Completing the square for H₇⁶⁺ as a heptagon

Nuclei 1–7, each of charge 1, are fixed in order around a regular heptagon of side 1 about the origin of the xy plane, with 1 on the x axis. An electron in ℝ³, at distances r₁, …, r₇ from them, has H = −½Δ − 1/r₁ − … − 1/r₇ in atomic units. We bound its ground energy E from below by an inequality that holds point by point.

Bounds are rounded outwards (lower ones down, upper ones up), and the proved floor on W also leaves a small margin. Gaps, and the percentages of them closed, come from the printed numbers.

For any real vector field F, ‖∇ψ + Fψ‖² ≥ 0 shows that E is at least the infimum of W = V + ½div F − ½|F|², V being H's potential. With unit vectors uᵢ pointing away from the nuclei, div uᵢ = 2/rᵢ. So F = u₁ + u₂ + u₃ + u₄ + u₅ + u₆ + u₇ cancels V exactly, but reaches |F| = 7 far away and proves only E ≥ −24.5.

The point group D₇h makes all 7 sites equivalent. The distances are
site | to 1 | to 2 | to 3 | to 4 | to 5 | to 6 | to 7
1 | 0 | 1 | 1.80 | 2.25 | 2.25 | 1.80 | 1

Keep those cusps but let F = Σ fᵢuᵢ weaken with tᵢ = rᵢ/(rᵢ + 1.5). Then V + ½div F = Σ [(fᵢ − Zᵢ)/rᵢ + ½uᵢ·∇fᵢ], Zᵢ being the charges. Tuning the coefficients, and then searching among round ones nearby, gives
f₁ = 1 − 2t₁ − 3.2t₁² + 1.4t₁(t₂+t₇) + 1.5t₁(t₃+t₆) − 0.6t₁(t₄+t₅),
and the others by symmetry. Far away every t is 1, so Σ fᵢ = 7×0.4 = 2.8 and W = −3.92. At some nearer points, in floating point, with W from the two rounded columns before it:
point | all tᵢ | all fᵢ | V + ½div F | ½F² | W
centroid | 0.43 0.43 0.43 0.43 0.43 0.43 0.43 | 0.40 0.40 0.40 0.40 0.40 0.40 0.40 | −5.049 | 0.000 | −5.049
midway 1–2 | 0.25 0.25 0.48 0.57 0.59 0.57 0.48 | 0.77 0.77 0.17 0.13 0.30 0.13 0.17 | −4.488 | 0.265 | −4.753
midway 1–3 | 0.38 0.22 0.38 0.50 0.55 0.55 0.50 | 0.46 0.81 0.46 0.17 0.26 0.26 0.17 | −4.954 | 0.003 | −4.957
midway 1–4 | 0.43 0.38 0.38 0.43 0.47 0.48 0.47 | 0.39 0.50 0.50 0.39 0.33 0.32 0.33 | −5.050 | 0.001 | −5.051
1.5 beyond 1, seen from the centroid | 0.50 0.59 0.68 0.71 0.71 0.68 0.59 | 0.61 0.34 0.14 0.22 0.22 0.14 0.34 | −1.950 | 1.841 | −3.791
At a nucleus W stays finite, but can depend on the direction of approach: −4.79 ± 0.39 at 1. The lowest value that a search finds is −5.198, at the distances 0.079, 1.0, 1.9, 2.3, 2.3, 1.9, 1.0 from the nuclei. Points prove nothing between them, so interval arithmetic covers space, up to symmetry, with about 10000 boxes, and proves W ≥ −5.21 in all of them and beyond. Hence E ≥ −5.21.

W is concave in the coefficients, so tuning them is a convex problem. The proved floors below come from unrounded coefficients, tuned with a penalty on their size and a margin far away to spare boxes; the last column is the optimum without those, on sample points and uncertified. If ten million boxes give no proof, the penalty is raised, and the table counts only the last try. Gaps are measured from the top of −4.9403 ≤ E ≤ −4.9390, which 20 Sturmian shells give in 2.1 s.
terms in fᵢ | coefficients | E ≥ | gap/(−E) | boxes | time | optimum
tᵢ | 1 | −6.84 | 38% | 900 | 0.5 s | −6.78
up to tᵢ² | 2 | −6.84 | 38% | 900 | 0.4 s | −6.78
up to tᵢ⁴ | 4 | −5.49 | 11% | 20000 | 0.6 s | −5.48
up to tᵢ², tᵢtⱼ | 5 | −5.14 | 4.1% | 100000 | 1.9 s | −5.12
up to tᵢ³, tᵢtⱼ | 6 | −5.001 | 1.3% | 900000 | 9.2 s | −5.000
up to tᵢ⁴, tᵢtⱼ, tᵢ²tⱼ, tᵢtⱼ² | 13 | −4.957 | 0.36% | 4000000 | 40 s | −4.951

From the optimum −6.78, two more powers of tᵢ close 71% of the gap, and the products tᵢtⱼ instead close 90%. In the second row, 97% of the optimum's Lagrange multipliers sit within 0.075 of {1–7}, where W swings over −5.91 ± 0.87 with the direction. With the products that swing is ± 0.43. Leaving out one product and its symmetric partners lowers the optimum −5.12 to −5.17 for t₁t₂ (1 apart), but widens the fourth row's optimal gap by under a fifth for t₁t₃ (1.80 apart) or t₁t₄ (2.25 apart).